Bounds on the spin states of two spin-1/2 ions joined by two ligands at 105°

The cluster has six orbitals and 10 electrons, with model parameters in eV:
- ions A and B: orbital d₁ at ε = 0; U = 3
- ligands L and M: orbitals x and y at ε = −8; U = 4, J = 0.8
Each atom has Σ εᵢnᵢ + U Σ nᵢ↑nᵢ↓, plus Kanamori's (U − 5J/2)nᵢnⱼ − 2J Sᵢ·Sⱼ + J(c†ᵢ↑c†ᵢ↓cⱼ↓cⱼ↑ + h.c.) for each pair of its orbitals. The hopping −t Σσ (c†ᵢσ cⱼσ + h.c.) has t = 0.63 for A(d₁)–L(x) and A(d₁)–M(x); t = −0.63 for B(d₁)–L(x) and B(d₁)–M(x); t = 0.49 for A(d₁)–L(y), B(d₁)–L(y), A(d₁)–M(y) and B(d₁)–M(y); t = −0.1 for A(d₁)–B(d₁).

E(S) is this finite model's lowest energy with total spin S, measured from −32 eV, the rounded minimum without hopping. Which spin is lowest, and how much of the Hilbert space does a proof need?

Bounds are rounded outwards (lower ones down, upper ones up, after a tiny safety margin that can shift even round values). Differences and percentages come from the printed numbers.

Write n(s) for an atom with n electrons and spin s. The atomic multiplets used below are
- A and B: 0(0) at 0; 1(1/2) at 0; 2(0) at 3
- L and M: 2(1) at −14.4; 2(0) at −12.8 and −11.2; 3(1/2) at −16; 4(0) at −16

Sort the states of spin S into classes by the multiplet on each atom, merging classes that differ by a symmetry of the bond pattern. If a state's parts have lengths xₖ, then ⟨H⟩ ≥ Σ fₖxₖ² − 2Σ τₖₗxₖxₗ, where fₖ is class k's atomic energy and τₖₗ, for l < k, is the norm of the hopping between two classes. So this comparison matrix's lowest eigenvalue bounds E(S) from below. The matrix has six classes for S = 0 and four classes for S = 1. Hopping within a class lowers f by the amount shown.

class | A L M B | f | τ to earlier rows, S = 0 | τ to earlier rows, S = 1 | x² at the bound, S = 1 | true weight
1 | 1(1/2) 4(0) 4(0) 1(1/2) | 0 | – | – | 0.801 | 0.813
2 | 2(0) 4(0) 3(1/2) 1(1/2) | 3 | 1.60 to 1, 0.100 within | 1.60 to 1, 0.100 within | 0.189 | 0.179
3 | 2(0) 4(0) 4(0) 0(0) | 3 | 0.200 to 1, 1.60 to 2 | no such state | – | –
4 | 2(0) 3(1/2) 3(1/2) 2(0) | 6 | 1.26 to 2 | 1.26 to 2 | 0.007 | 0.005
5 | 2(0) 4(0) 2(1) 2(0) | 7.6 | no such state | 1.13 to 2 | 0.003 | 0.003
6 | 2(0) 4(0) 2(0) 2(0) | 9.2 | 1.13 to 2 | no such state | – | –
7 | 2(0) 4(0) 2(0) 2(0) | 10.8 | 1.13 to 2 | no such state | – | –

With their entries unrounded, the matrices' lowest eigenvalues are at least −1.0083 and −0.7749. Next, keep all states below a cut in f. Alone they give an upper bound. Keeping their coupling to the rest, whose own block is replaced by floors from its comparison matrix, gives a lower bound. For S = 1 the cuts keep 1, 9 and 15 of 15 states. The last row is a verified diagonalization, and the others took 0.06 s in all.

method | E(0) | E(1)
classes by charge alone | ≥ −0.9898 | ≥ −0.7749
classes by multiplet | ≥ −1.0083 | ≥ −0.7749
cut at 1 eV | [−1.009, 0.001] | [−0.775, 0.001]
cut at 6 eV | [−0.7427, −0.6876] | [−0.7487, −0.6947]
cut at 10 eV | [−0.7427, −0.7416] | [−0.7487, −0.7486]
all states | [−0.74263, −0.74262] | [−0.74869, −0.74868]

For S = 1 the multiplet bound misses the last row's upper end by 0.02622 eV, or 3.5% of |E(1)|, which measures the gain from hopping. Making the true state's couplings between classes all negative changes nothing, so the slack comes from its parts not attaining the norms and floors. Finer classes needn't help: for S = 0, splitting the charge classes by multiplet lowers the bound. The ground state is a triplet, and the singlet is 6.05 to 6.07 meV higher. Given its upper bound, the rows down to the cut at 6 eV already exclude the other spin shown. Comparing the bounds by multiplet with each other would wrongly favour S = 0.

With every hopping scaled, the bound by multiplet and a numerical eigenvector give these brackets.

factor | E(0) | E(1) | width/|E(1)|
0.25 | [−0.0567, −0.0529] | [−0.05307, −0.05265] | 0.80%
0.5 | [−0.240, −0.204] | [−0.2086, −0.2050] | 1.8%
1.5 | [−2.163, −1.493] | [−1.575, −1.503] | 4.8%
2 | [−3.500, −2.375] | [−2.511, −2.381] | 5.5%